The binding threshold of a well with an algebraic tail in four dimensions

(a) A particle in four dimensions has H = −∇² + V with V = gP and P = −1/(1 + r²)³ + 1/(1 + r²)⁴ (ħ²/2m = 1). Enclose the coupling g* > 0 above which it has a negative level.
(b) Enclose the coupling g* > 0 above which it has a negative level with angular momentum ℓ = 1. The rest is as in (a).
(c) Enclose the coupling g* > 0 above which it has a negative level with angular momentum ℓ = 2. The rest is as in (a).

Bounds are rounded outwards (lower ones down, upper ones up). Gaps and percentages come from the rounded numbers as printed.

(a) A lowest bound state would be nodeless, and so lie among radial states. Here ∇²ψ = ψ″ + 3ψ′/r, with weight r³. Put y = 1/(1 + r²) ∈ (0, 1], so that y′ = −2ry², r² = 1/y − 1 and P = y⁴ − y³. For real W(r), integrating ‖ψ′ + Wψ‖² by parts gives H = A†A + U, with A = d/dr + W and U = V + div W − W², where div W = W′ + 3W/r. As A†A ≥ 0, H ≥ inf U, and a number lies under U if the difference can be written with no negative term. If U ≥ 0 at some g, nothing binds there or at any smaller g.

At g = 27, W = 2ry has
  div W = 4y + 4y² and W² = 4y − 4y²
  U = 8y² − 27y³ + 27y⁴ = 27y²(y − 1/2)² + 5y²/4 ≥ 0
so g* ≥ 27.

At g = 38, W = r(2y + 3y²/2 − 3y³) has
  div W = 4y + 4y² + 12y³ − 18y⁴ and W² = 4y + 2y² − 63y³/4 + 3y⁴/4 + 18y⁵ − 9y⁶
  U = 2y² − 41y³/4 + 77y⁴/4 − 18y⁵ + 9y⁶ = y²(y − 1/2)²[9(y − 1/2)² + 23/4] ≥ 0
so g* ≥ 38.

Take ψ = (1 − y/2)φ with φ = y^(3/2). Averaging over the normalized φ², ⟨yⁿ⁺¹⟩/⟨yⁿ⟩ = (n + 1)/(n + 3), so ⟨y⟩ = 1/3, ⟨y²⟩ = 1/6, ⟨y³⟩ = 1/10, ⟨y⁴⟩ = 1/15, ⟨y⁵⟩ = 1/21 and ⟨y⁶⟩ = 1/28. Then
  kinetic = ⟨9y − 24y² + 85y³/4 − 25y⁴/4⟩ = 3 − 4 + 17/8 − 5/12 = 17/24
  potential/g = ⟨−y³ + 2y⁴ − 5y⁵/4 + y⁶/4⟩ = −1/10 + 2/15 − 5/84 + 1/112 = −29/1680
so it binds once g > (17/24)/(29/1680) = 1190/29, and g* ≤ 1190/29 < 41.1.

So 38.0 ≤ g* ≤ 41.1, a gap of 7.9% of g* itself. Numerically (uncertified) g* ≈ 39.48. On the same scale the lower bounds 27.0 and 38.0 miss it by 32% and 3.7%, and the upper by 4.1%.

(b) Writing ψ = rYf(r), with Y a spherical harmonic, makes f a radial function in 6 dimensions, with ∇²f = f″ + 5f′/r and weight r⁵. For real W(r), integrating ‖f′ + Wf‖² by parts gives H = A†A + U, with A = d/dr + W and U = V + div W − W², where div W = W′ + 5W/r.

At g = 92, W = 4ry has
  div W = 16y + 8y² and W² = 16y − 16y²
  U = 24y² − 92y³ + 92y⁴ = 92y²(y − 1/2)² + y² ≥ 0
so g* ≥ 92.

At g = 107, W = r(4y + 3y² − 6y³) has
  div W = 16y + 14y² + 12y³ − 36y⁴ and W² = 16y + 8y² − 63y³ + 3y⁴ + 72y⁵ − 36y⁶
  U = 6y² − 32y³ + 68y⁴ − 72y⁵ + 36y⁶ = y²(y − 1/2)²[36(y − 1/2)² + 14] + y²/4 ≥ 0
so g* ≥ 107.

Take f = φ = y². Averaging over the normalized φ², ⟨yⁿ⁺¹⟩/⟨yⁿ⟩ = (n + 1)/(n + 4), so ⟨y⟩ = 1/4, ⟨y²⟩ = 1/10, ⟨y³⟩ = 1/20 and ⟨y⁴⟩ = 1/35. Then
  kinetic = ⟨16y − 16y²⟩ = 4 − 8/5 = 12/5
  potential/g = ⟨−y³ + y⁴⟩ = −1/20 + 1/35 = −3/140
so it binds once g > (12/5)/(3/140) = 112, and g* ≤ 112.

So 107.0 ≤ g* ≤ 112.0, a gap of 4.5% of g* itself. Numerically (uncertified) g* ≈ 110.47. On the same scale the lower bounds 92.0 and 107.0 miss it by 17% and 3.1%, and the upper by 1.4%.

(c) Writing ψ = r²Yf(r), with Y a spherical harmonic, makes f a radial function in 8 dimensions, with ∇²f = f″ + 7f′/r and weight r⁷. For real W(r), integrating ‖f′ + Wf‖² by parts gives H = A†A + U, with A = d/dr + W and U = V + div W − W², where div W = W′ + 7W/r.

At g = 177, W = 6ry has
  div W = 36y + 12y² and W² = 36y − 36y²
  U = 48y² − 177y³ + 177y⁴ = 177y²(y − 1/2)² + 15y²/4 ≥ 0
so g* ≥ 177.

At g = 207, W = r(6y + 5y² − 10y³) has
  div W = 36y + 32y² − 60y⁴ and W² = 36y + 24y² − 155y³ − 5y⁴ + 200y⁵ − 100y⁶
  U = 8y² − 52y³ + 152y⁴ − 200y⁵ + 100y⁶ = y²(y − 1/2)²[100(y − 1/2)² + 2] + 5y²/4 ≥ 0
so g* ≥ 207.

Take f = (1 − y)φ with φ = y⁴. Averaging over the normalized φ², ⟨yⁿ⁺¹⟩/⟨yⁿ⟩ = (n + 4)/(n + 8), so ⟨y⟩ = 1/2, ⟨y²⟩ = 5/18, ⟨y³⟩ = 1/6, ⟨y⁴⟩ = 7/66, ⟨y⁵⟩ = 7/99 and ⟨y⁶⟩ = 7/143. Then
  kinetic = ⟨64y − 224y² + 260y³ − 100y⁴⟩ = 32 − 560/9 + 130/3 − 350/33 = 248/99
  potential/g = ⟨−y³ + 3y⁴ − 3y⁵ + y⁶⟩ = −1/6 + 7/22 − 7/33 + 7/143 = −5/429
so it binds once g > (248/99)/(5/429) = 3224/15, and g* ≤ 3224/15 < 215.0.

So 207.0 ≤ g* ≤ 215.0, a gap of 3.8% of g* itself. Numerically (uncertified) g* ≈ 213.29. On the same scale the lower bounds 177.0 and 207.0 miss it by 17% and 2.9%, and the upper by 0.80%.